Testing a 2-RDM bound against second-order perturbation theory: three C–N π bonds and one lone pair of Cu(CN)₅²⁻ with its Cu–C10 bond stretched to 2.15 Å

Cu(CN)₅²⁻, trigonal bipyramidal at the metal, with its Cu–C10 bond stretched from 1.83 to 2.15 Å. Bond lengths in Å: C4–N5, C10–N11 1.17. We keep 8 electrons in 7 localized RHF/6-31G orbitals, and freeze the other 88. Filled in the mean field: 1 = sp(C10), 2 = π(C4–N5), 3 = πy(C10–N11), 4 = π(C10–N11). Empty: 5 = π*(C4–N5), 6 = π*(C10–N11), 7 = πy*(C10–N11).

H = Σ h_pq E_pq + ½ Σ (pq|rs)(E_pq E_rs − δ_qr E_ps), where E_pq = a_p†a_q + b_p†b_q, and a and b annihilate up and down electrons. Our bounds are for this finite model, defined by these rounded integrals, with h_pq = h_qp, (pq|rs) = (qp|rs) = (rs|pq) and all others zero. Repulsion integrals under 4 were replaced by their mean field. All energies are in millihartree.
h11 = −2657, h22 = −1645, h33 = −2600, h44 = −2594, h55 = −1302, h66 = −2338, h77 = −2345, h12 = −20, h13 = −21, h15 = 78, h17 = −27, h23 = −17, h25 = −83, h27 = −30, h35 = 28, h37 = −101, h46 = −94, h57 = −17
(11|11) = 590, (11|22) = 181, (11|33) = 369, (11|44) = 371, (11|55) = 197, (11|66) = 437, (11|77) = 440, (22|22) = 514, (22|33) = 143, (22|44) = 140, (22|55) = 517, (22|66) = 147, (22|77) = 152, (33|33) = 514, (33|44) = 470, (33|55) = 150, (33|66) = 477, (33|77) = 514, (44|44) = 509, (44|55) = 147, (44|66) = 513, (44|77) = 475, (55|55) = 550, (55|66) = 157, (55|77) = 161, (66|66) = 550, (66|77) = 507, (77|77) = 551
(13|13) = 26, (14|14) = 27, (15|15) = 5, (16|16) = 52, (17|17) = 52, (25|25) = 156, (34|34) = 21, (36|36) = 15, (37|37) = 153, (46|46) = 154, (47|47) = 15, (67|67) = 22
(11|12) = 4, (11|15) = −33, (11|23) = 4, (11|25) = 31, (11|27) = 6, (11|35) = −5, (11|37) = 116, (11|46) = 116, (11|57) = −5, (22|12) = −8, (22|13) = 11, (22|15) = 20, (22|17) = 14, (22|25) = −44, (22|27) = −11, (22|35) = 8, (22|37) = 18, (22|46) = 16, (33|15) = −18, (33|25) = 16, (33|27) = 8, (33|35) = −11, (33|37) = −50, (33|46) = −45, (44|15) = −19, (44|25) = 16, (44|27) = 7, (44|35) = −10, (44|37) = −41, (44|46) = −48, (55|12) = −6, (55|13) = 11, (55|15) = 20, (55|17) = 14, (55|25) = −12, (55|27) = −11, (55|35) = 8, (55|37) = 22, (55|46) = 20, (55|57) = −4, (66|15) = −25, (66|25) = 19, (66|27) = 7, (66|35) = −10, (66|37) = −12, (66|46) = −13, (77|15) = −24, (77|25) = 20, (77|27) = 8, (77|35) = −11, (77|37) = −7, (77|46) = −10
(12|25) = 10, (13|17) = 35, (14|16) = 36, (15|25) = −5, (15|37) = −8, (15|46) = −9, (16|56) = −5, (17|57) = −4, (23|25) = 4, (25|37) = 6, (25|46) = 6, (25|57) = −5, (34|36) = −4, (34|67) = 19, (36|47) = 15, (37|46) = 124, (37|57) = −5, (46|57) = −4

To see why a bound on the energy E of the lowest singlet is loose, we weaken the correlation. Let F = Σ ε_p n_p, where ε is the diagonal of the Fock matrix, and replace H by F + λ(H − F). Does the bound get the energy right to second order in λ, and which conditions make it do so? The variational 2-RDM (two-electron reduced density matrix) lower bound, or bootstrap, is a semidefinite program. Its unknowns are the one- and two-body moments (expectation values), and it minimizes ⟨H⟩ under conditions that the true state meets. The moments that it finds, the minimizer, need not be those of any state. They can be taken real, and averaged over spin rotations and the changes of orbitals' signs that leave H unchanged. We start with the sum rules ⟨N⟩ = 8, ⟨E_pq N⟩ = 8⟨E_pq⟩ and ⟨S²⟩ = 0, and with ⟨O†O⟩ ≥ 0 for every O that removes two electrons (the P condition), adds two (Q) or moves one (G). At each step we try further conditions, shortlist them by their results, and from that list keep the cheapest that gains at least two thirds as much as the best, as λ → 0 when we aim at weak coupling and otherwise at λ = 1.

For orbital 1, say, α1 = a1†a1, β1 = b1†b1, α1′ = 1 − α1, n1 = E11, m1 = 2 − n1, and S1 is its spin. A configuration lists the number of electrons in each orbital. The upper bound comes from a trial state, here the lowest singlet eigenvector, at −10429.311. Its main configurations, with their weights rounded down, are 2222000 90.4%, 2022200 3.0%, 2211011 2.3%, 2220020 1.7%, 2202002 1.6%, 2200022 0.15%. Numbers are computed in floating point unless they are called proved. Proved bounds are rounded outwards. Unproved energies and gains can be off by 1 in their last digit, as we round them so that they add up. Working uses the printed numbers, an expectation value given without working uses the unrounded moments, and a 0 may be a small number rounded.

The ε_p = h_pp + Σ_i [2(pp|ii) − (pi|pi)], summed over filled i, are −278, −203, −169, −171, 559, 589 and 597. The mean-field determinant has ⟨H⟩ = −10317.
Second-order perturbation theory lowers the energy by λ² times the sum over excitations of a squared matrix element divided by the rise in F. That is 4(15² − 15·124 + 124²)/1526 ≈ 36.02 for 34→67, 156²/1524 ≈ 15.97 for 22→55, 154²/1520 ≈ 15.60 for 44→66, 153²/1532 ≈ 15.28 for 33→77, 52²/1734 ≈ 1.56 for 11→66, 52²/1750 ≈ 1.55 for 11→77, 4·9²/1597 ≈ 0.20 for 14→56, 4·8²/1603 ≈ 0.16 for 13→57 and 0.54 for the rest, which add up to 86.88.

At λ = 1, ½ and ¼, the lowest singlet's energy less the determinant's, divided by λ², is −112.311, −96.973 and −91.508. The gaps that P, Q and G leave, divided by λ², are 4.306, 1.322 and 0.676. Their limit as λ → 0 comes from another semidefinite program, for the first- and second-order changes in the moments, and is 0.452. It isn't zero, so P, Q and G get even the second-order energy wrong.

Step 1. We aim at weak coupling, and look at λ = ¼, with the lowest eigenvector there as the trial state. We show a few of the moments, rounded, in units of 10⁻⁶. We mostly pick ones that differ a lot from the trial state's, or that a test below depends on.
moment | meaning | trial state | minimizer
m1m3 | holes in sp(C10) times holes in πy(C10–N11) | 6 | 279
m1m4 | holes in sp(C10) times holes in π(C10–N11) | 8 | 277
m1n5 | holes in sp(C10) times electrons in π*(C4–N5) | 19 | 307
m2n5 | holes in π(C4–N5) times electrons in π*(C4–N5) | 3339 | 3341
n5n7 | electrons in π*(C4–N5) times electrons in πy*(C10–N11) | 14 | 320
E51E64 | electrons from sp(C10) to π*(C4–N5) and from π(C10–N11) to π*(C10–N11) | 5489 | 10883
E63E74 | electrons from πy(C10–N11) to π*(C10–N11) and from π(C10–N11) to πy*(C10–N11) | 29471 | 28315
Against the trial state, the minimizer changes the terms of H that move no electrons by +0.056. Among the others, it saves most on moving two electrons from πy(C10–N11) and π(C10–N11) to π*(C10–N11) and πy*(C10–N11) (−0.030), then two electrons from sp(C10) and π(C10–N11) to π*(C4–N5) and π*(C10–N11) (−0.024), then two electrons from sp(C10) and πy(C10–N11) to π*(C4–N5) and πy*(C10–N11) (−0.015).
With K = n5 + n6 + n7 electrons excited, ⟨K(K − 1)⟩/⟨K⟩ would be 1 for double excitations alone. It is 1.01 in the trial state and 1.21 in the minimizer, whose excitations come in larger bunches.

To leading order, a double excitation's probability is the square of its amplitude, the moment that moves two electrons from given filled to given empty spin orbitals. So the sum of those squares, divided by half the number of excited electrons, should be at most 1 to that order. It is 0.998 in the trial state and 1.007 in the minimizer, which gets more amplitude than it pays for in excited electrons.

To find the numbered tests, we scan thousands of simple inequalities at the minimizer, and pick a few that it breaks, favouring short ones with a large estimated gain.

(1) X = β1′ + α2′ + β2′ − α5 − β5 takes integer values, so X(X − 1) ≥ 0.
⟨½X(X − 1)⟩ = ⟨α5 + β5 + β1′α2′ + β1′β2′ − β1′α5 − β1′β5 + α2′β2′ − α2′α5 − β2′α5 − α2′β5 − β2′β5 + α5β5⟩ = 850 + 850 + 38 + 37 − 77 − 77 + 833 − 837 − 833 − 833 − 837 + 845 = −41, which is impossible. The trial state gives 8.3.

Erdahl's T1 condition is ⟨O†O + OO†⟩ ≥ 0 for any sum O of products of three annihilators. The three-body terms cancel. T2 is like T1, but for products of a creator followed by two annihilators. T2′ extends T2 by letting each of its two squares add its own single annihilators, on any of the same orbitals, to O. Braces limit O to some orbitals. Three sets in braces give the orbitals for each of O's three factors. Doublet or quartet limits O to that spin.
A condition's cost is its number of Lagrange multipliers: one for an equation or inequality, and r(r + 1)/2 for each spin block with r rows, which makes 3724 for P, Q and G.
Several candidates are chosen in advance, with each factor on all the filled or all the empty orbitals. They include two blocks of T2′ that we already expect, together, to get the second order right. To search for good orbitals for another condition, we estimate the gains of many choices at the λ that we look at, solve with up to three of the most promising, and list the best at that λ. Other candidates may just take the orbitals of a numbered test. In all we solve with 17 conditions, and list 12.
condition | cost | gap/λ² at 1 | at ½ | at ¼ | as λ → 0
(1) for every choice of orbitals | 105 | 4.181 | 1.204 | 0.578 | 0.387
quartet T1 | 630 | 4.039 | 1.117 | 0.492 | 0.307
doublet T1 on {4,7}{1,6,7}{1,3,5,6,7} | 703 | 3.301 | 0.909 | 0.426 | 0.313
T2 on {1,3,4}†{6,7}{1,3,4} | 837 | 3.461 | 1.086 | 0.546 | 0.398
T1 on {1,2,3,5,7} | 875 | 3.798 | 1.075 | 0.505 | 0.335
T2′ on {1,3,4}†{6,7}{1,3,4} | 1252 | 3.450 | 1.084 | 0.545 | 0.398
T1 on {1,2,3,4}{1,2,3,4}{5,6,7} | 1347 | 3.308 | 0.940 | 0.435 | 0.301
T2 on {5,6,7}†{1,2,3,4}{1,2,3,4} | 1347 | 4.306 | 1.322 | 0.676 | 0.452
T2′ on {1,2,3,4}†{5,6,7}{5,6,7} | 1353 | 3.841 | 1.065 | 0.391 | 0.033
T2′ on {5,6,7}†{1,2,3,4}{1,2,3,4} | 2124 | 3.729 | 1.042 | 0.411 | 0.027
T2′ on {1,2,3,4}†{5,6,7}{5,6,7} plus T2′ on {5,6,7}†{1,2,3,4}{1,2,3,4} | 3477 | 3.714 | 1.028 | 0.379 | 0.000
T2 on {1,2,3,4}†{1,2,3,4}{5,6,7} | 5832 | 3.324 | 0.898 | 0.307 | 0.109
The cheapest that gets the second order right, to these digits, is T2′ on {1,2,3,4}†{5,6,7}{5,6,7} plus T2′ on {5,6,7}†{1,2,3,4}{1,2,3,4}. We keep T2′ on {1,2,3,4}†{5,6,7}{5,6,7}.

Step 2. We aim at weak coupling, and look at λ = ¼, with the lowest eigenvector there as the trial state.
moment | meaning | trial state | minimizer
m1n5 | holes in sp(C10) times electrons in π*(C4–N5) | 19 | 402
m2n5 | holes in π(C4–N5) times electrons in π*(C4–N5) | 3339 | 3342
n5n7 | electrons in π*(C4–N5) times electrons in πy*(C10–N11) | 14 | 567
S5·S7 | spin correlation of π*(C4–N5) and πy*(C10–N11) | 0 | 39
E73E64 | electrons from πy(C10–N11) to πy*(C10–N11) and from π(C10–N11) to π*(C10–N11) | −77201 | −77441
⟨K(K − 1)⟩/⟨K⟩ is 1.30, against 1.01 in the trial state.

The ratio of squared amplitudes to excited pairs is now 0.998.

(2) This tests a diagonal element of T2 on π(C4–N5), π*(C4–N5) and πy*(C10–N11), with u = a7†a2a5, writing (u,v) for ⟨u†v + vu†⟩.
(u,u) = ⟨α2α5α7′ + α2′α5′α7⟩ = ⟨α5 − α2′α5 + α2′α7 − α5α7⟩ = 853 − 837 + 100 − 155 = −39, which is impossible. The trial state gives 6.9.

(3) X = α1′ + α2′ − α5 takes integer values, so X(X − 1) ≥ 0.
⟨½X(X − 1)⟩ = ⟨α5 + α1′α2′ − α1′α5 − α2′α5⟩ = 853 + 60 − 101 − 837 = −25, which is impossible. The trial state gives 0.1.

We can ask that a few orbitals have a positive reduced density matrix, with only the electron numbers and spins that the other orbitals can complete. Its higher moments are new unknowns, shared with any other condition on those orbitals.
We solve with 14 conditions, and list 10.
condition | cost | gap/λ² at 1 | at ½ | at ¼ | as λ → 0
(3) for every choice of orbitals | 35 | 3.780 | 0.994 | 0.325 | 0.001
T2 on {2,5,7} | 423 | 3.790 | 1.040 | 0.380 | 0.033
T1 on {1,2,3,4}{5,6,7}{5,6,7} | 744 | 3.639 | 1.037 | 0.387 | 0.027
density matrix of {1,3,4,7} | 902 | 3.293 | 0.829 | 0.260 | 0.004
T1 on {1,2,3,4}{1,2,3,4}{5,6,7} | 1347 | 3.037 | 0.786 | 0.245 | 0.001
T2′ on {1,3,4,6}†{6,7}{1,3,4} | 2011 | 3.170 | 0.867 | 0.282 | 0.002
T2′ on {5,6,7}†{1,2,3,4}{1,2,3,4} | 2124 | 3.714 | 1.028 | 0.379 | 0.000
T2′ on {1,3,4,6,7}†{1,3}{3,6,7} | 2470 | 3.242 | 0.866 | 0.294 | 0.017
T2 on {1,3,4,6}†{6,7}{1,3,4,5} | 2608 | 3.163 | 0.864 | 0.280 | 0.002
T2 on {1,2,3,4}†{1,2,3,4}{5,6,7} | 5832 | 3.072 | 0.819 | 0.253 | 0.002
The cheapest that gets the second order right, to these digits, is T2′ on {5,6,7}†{1,2,3,4}{1,2,3,4}. We keep (3) for every choice of orbitals.

Step 3. We aim at full strength, and look at λ = 1. The unit is now 10⁻⁵.
moment | meaning | trial state | minimizer
m1n5 | holes in sp(C10) times electrons in π*(C4–N5) | 88 | 1638
m4n6 | holes in π(C10–N11) times electrons in π*(C10–N11) | 10235 | 11576
n5n6 | electrons in π*(C4–N5) times electrons in π*(C10–N11) | 450 | 1411
n5n7 | electrons in π*(C4–N5) times electrons in πy*(C10–N11) | 447 | 2497
E73E64 | electrons from πy(C10–N11) to πy*(C10–N11) and from π(C10–N11) to π*(C10–N11) | −29482 | −31207
Against the trial state, the minimizer changes the terms of H that move no electrons by +6.47. Among the others, it saves most on moving two electrons from πy(C10–N11) and π(C10–N11) to π*(C10–N11) and πy*(C10–N11) (−4.06), then a pair from πy(C10–N11) to πy*(C10–N11) (−1.69), then a pair from π(C10–N11) to π*(C10–N11) (−1.60).
⟨K(K − 1)⟩/⟨K⟩ is 1.53, against 1.16 in the trial state.

(4) This tests the amplitude for moving two electrons from πy(C10–N11) and π*(C10–N11) to π(C10–N11) and πy*(C10–N11) with the T2 operators u = b3†a4a6, v = b4†a4a7 and w = b4†a3a6.
(u,u) = ⟨β3′α4α6 + β3α4′α6′⟩ = ⟨α4′ − β3′α4′ + β3′α6 − α4′α6⟩ = 3457 − 1197 + 1148 − 3409 = −1, which is already impossible
(v,v) = ⟨α4β4′α7 + α4′β4α7′⟩ = ⟨α4′ − α4′β4′ − α4′α7 + β4′α7⟩ = 3457 − 2213 − 803 + 1128 = 1569
(w,w) = ⟨α3β4′α6 + α3′β4α6′⟩ = ⟨α3′ − α3′β4′ − α3′α6 + β4′α6⟩ = 3419 − 1197 − 794 + 2379 = 3807
(u,v) = ⟨−a7†b3†b4a6⟩ = 504
(u,w) = ⟨−a4†b4†b3a3⟩ = −457
(v,w) = ⟨a4†a7†a6a3⟩ = −2551
For O = 2u − 2v − w, (O,O) = 4(−1) + 4(1569) + 3807 − 8(504) − 4(−457) + 4(−2551) = −2329, which is impossible. The trial state gives 131.

(5) X = α2′ + β2′ + β6 − α5 − β5 takes integer values, so X(X − 1) ≥ 0.
⟨½X(X − 1)⟩ = ⟨α5 + β5 + α2′β2′ − α2′α5 − β2′α5 − α2′β5 − β2′β5 + α2′β6 + β2′β6 + α5β5 − α5β6 − β5β6⟩ = 3400 + 3400 + 3249 − 3279 − 3266 − 3266 − 3279 + 186 + 175 + 3265 − 389 − 317 = −121, which is impossible. The trial state gives 30.

Three-positivity is ⟨O†O⟩ ≥ 0 for every O with terms of degree one and three, with the three-body moments as new unknowns.
We solve with 10 conditions, and list 7.
condition | cost | gap/λ² at 1 | at ½ | at ¼ | as λ → 0
(4) alone | 1 | 3.634 | 0.978 | 0.324 | 0.001
(5) for every choice of orbitals | 105 | 3.748 | 0.994 | 0.325 | 0.001
T1 on {1,2,3,4}{5,6,7}{5,6,7} | 744 | 3.611 | 0.968 | 0.320 | 0.001
three-positivity on {1,3,7} | 1094 | 3.606 | 0.954 | 0.306 | 0.001
T1 on {1,2,3,4}{1,2,3,4}{5,6,7} | 1347 | 3.037 | 0.786 | 0.245 | 0.001
density matrices of {1,3,4,6} and {3,4,6,7} | 1804 | 1.593 | 0.604 | 0.204 | 0.000
T2 on {1,3,4,6,7}†{1,3,4}{4,6,7} | 4475 | 2.793 | 0.690 | 0.208 | 0.000
The cheapest that gets the second order right, to these digits, is the density matrices of {1,3,4,6} and {3,4,6,7}. We keep the density matrices of {1,3,4,6} and {3,4,6,7}.

Step 4. We aim at full strength, and look at λ = 1. The unit is now 10⁻⁴.
moment | meaning | trial state | minimizer
m1n5 | holes in sp(C10) times electrons in π*(C4–N5) | 9 | 128
m3n5 | holes in πy(C10–N11) times electrons in π*(C4–N5) | 43 | 80
n5n7 | electrons in π*(C4–N5) times electrons in πy*(C10–N11) | 45 | 173
E73E15 | electrons from πy(C10–N11) to πy*(C10–N11) and from π*(C4–N5) to sp(C10) | −50 | −146
E73E64 | electrons from πy(C10–N11) to πy*(C10–N11) and from π(C10–N11) to π*(C10–N11) | −2948 | −3012
Against the trial state, the minimizer changes the terms of H that move no electrons by +2.56. Among the others, it saves most on moving two electrons from πy(C10–N11) and π(C10–N11) to π*(C10–N11) and πy*(C10–N11) (−1.50), then two electrons from sp(C10) and π(C10–N11) to π*(C4–N5) and π*(C10–N11) (−0.65), then two electrons from sp(C10) and πy(C10–N11) to π*(C4–N5) and πy*(C10–N11) (−0.53).

(6) This tests the amplitude for moving two electrons from πy(C10–N11) and π*(C4–N5) to sp(C10) and πy*(C10–N11) with the T1 operators u = a2b3a5, v = a1a2b7 and w = a1b3a5.
(u,u) = ⟨α2β3α5 + α2′β3′α5′⟩ = ⟨α5 + α2′β3′ − α2′α5 − β3′α5⟩ = 334 + 16 − 328 − 21 = 1
(v,v) = ⟨α1α2β7 + α1′α2′β7′⟩ = ⟨β7 + α1′α2′ − α1′β7 − α2′β7⟩ = 341 + 26 − 23 − 37 = 307
(w,w) = ⟨α1β3α5 + α1′β3′α5′⟩ = ⟨α5 + α1′β3′ − α1′α5 − β3′α5⟩ = 334 + 7 − 32 − 21 = 288
(u,v) = ⟨a1†b7†b3a5⟩ = −37
(u,w) = ⟨−a2†a1β3′ + a2†a1α5⟩ = −(−2) + 20 = 22
(v,w) = ⟨−a2†b7†b3a5⟩ = −27
For O = 20u + 2v − w, (O,O) = 400(1) + 4(307) + 288 + 80(−37) − 40(22) − 4(−27) = −1816, which is impossible. The trial state gives 568.

(7) This tests the amplitude for moving two electrons from πy(C10–N11) and π*(C4–N5) to sp(C10) and πy*(C10–N11) with the T2 operators u = b7†a2a5 and v = b3†a1a2.
(u,u) = ⟨α2α5β7′ + α2′α5′β7⟩ = ⟨α5 − α2′α5 + α2′β7 − α5β7⟩ = 334 − 328 + 37 − 47 = −4, which is already impossible
(v,v) = ⟨α1α2β3′ + α1′α2′β3⟩ = ⟨β3′ + α1′α2′ − α1′β3′ − α2′β3′⟩ = 324 + 26 − 7 − 16 = 327
(u,v) = ⟨a1†b7†b3a5⟩ = −37
For O = 11u + v, (O,O) = 121(−4) + 327 + 22(−37) = −971, which is impossible. The trial state gives 211.

We solve with 11 conditions, and list 8.
condition | cost | gap/λ² at 1 | at ½ | at ¼ | as λ → 0
(6) with any coefficients | 6 | 1.554 | 0.574 | 0.189 | 0.000
T2 on {3,7}†{2}{1,5} | 46 | 1.465 | 0.559 | 0.182 | 0.000
T1 on {1,2,3,4}{5,6,7}{5,6,7} | 744 | 1.540 | 0.590 | 0.202 | 0.000
T1 on {1,2,3,4}{1,2,3,4}{5,6,7} | 1347 | 1.437 | 0.520 | 0.168 | 0.000
T2′ on {5,6,7}†{1,2,3,4}{1,2,3,4} | 2124 | 1.488 | 0.549 | 0.180 | 0.000
quartet T2 on {1,2,3,5,6,7} | 4095 | 1.138 | 0.424 | 0.134 | 0.000
T2 on {1,2,3,5}†{1,2,3,5}{1,2,5,7} | 5098 | 1.202 | 0.419 | 0.131 | 0.000
all of T1 | 6958 | 0.998 | 0.423 | 0.132 | 0.000
We keep quartet T2 on {1,2,3,5,6,7}.

At λ = 1 the gap is now 1.138, and the error in the second-order energy has gone from 0.452 to 0.000. Leaving out each addition in turn would lose 0.018, 0.000, 2.148 and 0.455 at λ = 1. For comparison, P, Q and G would leave 2.572 with all of T1 at a cost of 6958, or 0.848 with all of T2′ at a cost of 74781.

For the conditions that we kept, the Lagrange multipliers write H as a constant plus terms with nonnegative expectation values (a sum-of-squares certificate, too long to print). Rounding them and the trial state, checking in exact arithmetic and rounding the result outwards proves −10430.450 ≤ E ≤ −10429.310.
Evaluating the certificate in the trial state shows where the remaining gap is, rounded so as to add up: 0.063 in P, 0.048 in Q, 0.561 in G, 0.093 in T2′ on {1,2,3,4}†{5,6,7}{5,6,7}, 0.188 in the density matrices of {1,3,4,6} and {3,4,6,7} and 0.185 in quartet T2 on {1,2,3,5,6,7}. The other condition has under 0.001.